Exactly solvable pieces for the spin-5/2 Heisenberg model on a modulated simple cubic lattice, J = (1, 1/2, 1, 3/4)

Spins 5/2 sit on an infinite simple cubic lattice with a periodic pattern of couplings. Its 3D cell has four sites (A1, A2, B1, B2), and A1(1,0,0) is A1 shifted by (1,0,0) cells. Each cell's twelve bonds form four classes of equivalent bonds:
class 1, J₁ = 1: A1–A1(1,0,0), A2–A2(0,1,0) (making chains)
class 2, J₂ = 1/2: B1–B1(1,0,0), B1–B1(0,1,0), B2–B2(1,0,0), B2–B2(0,1,0) (making sheets)
class 3, J₃ = 1: A1–A1(0,1,0), A2–A2(1,0,0) (making chains)
class 4, J₄ = 3/4: A1–B1, A1–B2, A2–B1, A2–B2(0,0,1) (making chains)
At these couplings classes 1 and 3 are also equivalent to each other, but only symmetries that keep each class are used.
H = Σ J Sᵢ·Sⱼ counts each bond once, with ħ = 1. Bound the ground-state energy per site, e.

Decimal bounds are rounded outwards (lower ones down, upper ones up). Gaps and percentages come from the printed numbers.

Let cₖ be the mean of ⟨S·S⟩ over class k. The classes have 1/2, 1, 1/2 and 1 bonds per site, so e = (1/2)c₁ + (1/2)c₂ + (1/2)c₃ + (3/4)c₄. An operator inequality on a small piece, averaged over its symmetry copies, constrains c₁, c₂, c₃ and c₄ in any state. Minimizing e under such constraints gives a lower bound. A piece's sites are numbered as listed, and a sum of spins shares its letter with its quantum number.

Single bonds allow −35/4 ≤ c₁, c₂, c₃, c₄ ≤ 25/4, so e ≥ −315/16, with the optimum c = (−35/4, −35/4, −35/4, −35/4).

Stars.
(a) On the six-arm star {A1, B1, B2, A1(1,0,0), A1(−1,0,0), A1(0,1,0), A1(0,−1,0)}, K = S₂+…+S₇ and T = S₁+K give S₁·K = (1/2)T(T+1) − (1/2)K(K+1) − 35/8, with minimum −40 at (K, T) = (15, 25/2) (next −75/2 at (14, 23/2), then −35 at (13, 21/2)). Its bonds 1–4, 1–5 (class 1), 1–6, 1–7 (class 3) and 1–2, 1–3 (class 4) give 2c₁ + 2c₃ + 2c₄ ≥ −40, which the last optimum's −105/2 violates.
(b) The six-arm star {B1, A1, A2, B1(1,0,0), B1(−1,0,0), B1(0,1,0), B1(0,−1,0)} has the levels of (a). Its bonds 1–4, 1–5, 1–6, 1–7 (class 2) and 1–2, 1–3 (class 4) give 4c₂ + 2c₄ ≥ −40, which the last optimum's −105/2 violates.
By (a) and (b), e = (1/4)(2c₁ + 2c₃ + 2c₄) + (1/8)(4c₂ + 2c₄) ≥ −10 − 5 = −15, now at c = (−25/4, −55/8, −15/2, −25/4).

Complete multipartite pieces.
(c) On the square {A1, B1(1,0,0), B1, A1(1,0,0)} (opposite corners first), K = S₁+S₂, L = S₃+S₄ and T = K+L give K·L = (1/2)T(T+1) − (1/2)L(L+1) − (1/2)K(K+1), with minimum −30 at (K, L, T) = (5, 5, 0) (next −29 at (5, 5, 1)). Its bonds 1–4 (class 1), 2–3 (class 2) and 1–3, 2–4 (class 4) give c₁ + c₂ + 2c₄ ≥ −30, which the last optimum's −205/8 satisfies.
They gain nothing, as c = (−25/4, −55/8, −15/2, −25/4) still satisfies all 4 inequalities kept for these pieces. The others aren't listed here.

Trial states give upper bounds.
Put B1 and B2 down and A1 and A2 up, reversing with each step along the first or second axis. Then 2 of 2, 4 of 4, 2 of 2 and 4 of 4 bonds are antiparallel, so c = (−25/4, −25/4, −25/4, −25/4) and e ≤ −225/16 = −14.0625.
On each antiparallel bond, with i up and j down, now apply exp(−2iθ SˣᵢSʸⱼ), and write s = sin θ, u = cos θ. These gates commute, and a partner of spin S shortens a site's mean spin by u^(2S). Summing 2S over a site's partners gives m = 30. With g = uᵐ⁻¹, a gated bond's ⟨S·S⟩ is multiplied by gᵢgⱼ + s(gᵢ + gⱼ):
  c₁ = −(25/4)u⁵⁸ − (25/2)su²⁹
  c₂ = −(25/4)u⁵⁸ − (25/2)su²⁹
  c₃ = −(25/4)u⁵⁸ − (25/2)su²⁹
  c₄ = −(25/4)u⁵⁸ − (25/2)su²⁹
At s = 0.03, c ≈ (−6.45905, −6.45905, −6.45905, −6.45905) and e ≤ −14.5328.

Each row keeps the pieces above it, except in the last column. Gaps run from the exact fractions above to the −14.5328 of the gated state, relative to its magnitude.
pieces added | inequalities kept for these pieces (the strongest for each left side) | e ≥ | gap | e ≥ from these and single bonds
single bonds | 8 | −19.6875 | 35% | −19.6875
stars | 21 | −15.0000 | 3.2% | −15.0000
complete multipartite pieces | 4 | −15.0000 | 3.2% | −16.8750
The last column also rests on:
  c₂ + c₃ + 2c₄ ≥ −30, from equal weights on the square {A1, B1(0,1,0), B1, A1(0,1,0)} (opposite corners first)
  2c₁ + 2c₃ ≥ −30, from equal weights on the square {A1, A1(1,1,0), A1(1,0,0), A1(0,1,0)} (opposite corners first)
  4c₂ ≥ −30, from equal weights on the square {B1, B1(1,1,0), B1(1,0,0), B1(0,1,0)} (opposite corners first)
  for complete multipartite pieces, e = (3/16)(c₁ + c₂ + 2c₄) + (3/16)(c₂ + c₃ + 2c₄) + (5/32)(2c₁ + 2c₃) + (1/32)(4c₂) ≥ −45/8 − 45/8 − 75/16 − 15/16 = −135/8
Of the inequalities kept in all rows together, 19 aren't printed above, as no bound in the table needs them.

So −15.0000 ≤ e ≤ −14.5328. The gated state leaves slack 1.2457 in (a) and 1.2457 in (b). Multiplied by 1/4 and 1/8, that is 67% and 33% of the gap of 0.4672. With e ≤ −14.5328, single bonds and the lettered inequalities force c₁ ≤ −1.565; c₂ ≤ −4.690; c₃ ≤ −2.815; c₄ ≤ −1.877.

Varying J₄ alone also uses:
  c₂ + 2c₄ ≥ −85/4, from equal weights on the three-arm star {B1, A1, A2, B1(1,0,0)}
  2c₁ + 2c₄ ≥ −55/2, from equal weights on the four-arm star {A1, B1, B2, A1(1,0,0), A1(−1,0,0)}
  2c₃ + 2c₄ ≥ −55/2, from equal weights on the four-arm star {A1, B1, B2, A1(0,1,0), A1(0,−1,0)}
  2c₁ + 2c₃ ≥ −55/2, from equal weights on the four-arm star {A1, A1(1,0,0), A1(−1,0,0), A1(0,1,0), A1(0,−1,0)}
  4c₂ ≥ −55/2, from equal weights on the four-arm star {B1, B1(1,0,0), B1(−1,0,0), B1(0,1,0), B1(0,−1,0)}
The bound is then a broken line:
J₄ | optimal c | e ≥
0 to 3/4 | (−25/4, −55/8, −15/2, −25/4) | −165/16 − (25/4)J₄
3/4 to 2 | (−25/4, −25/4, −25/4, −15/2) | −75/8 − (15/2)J₄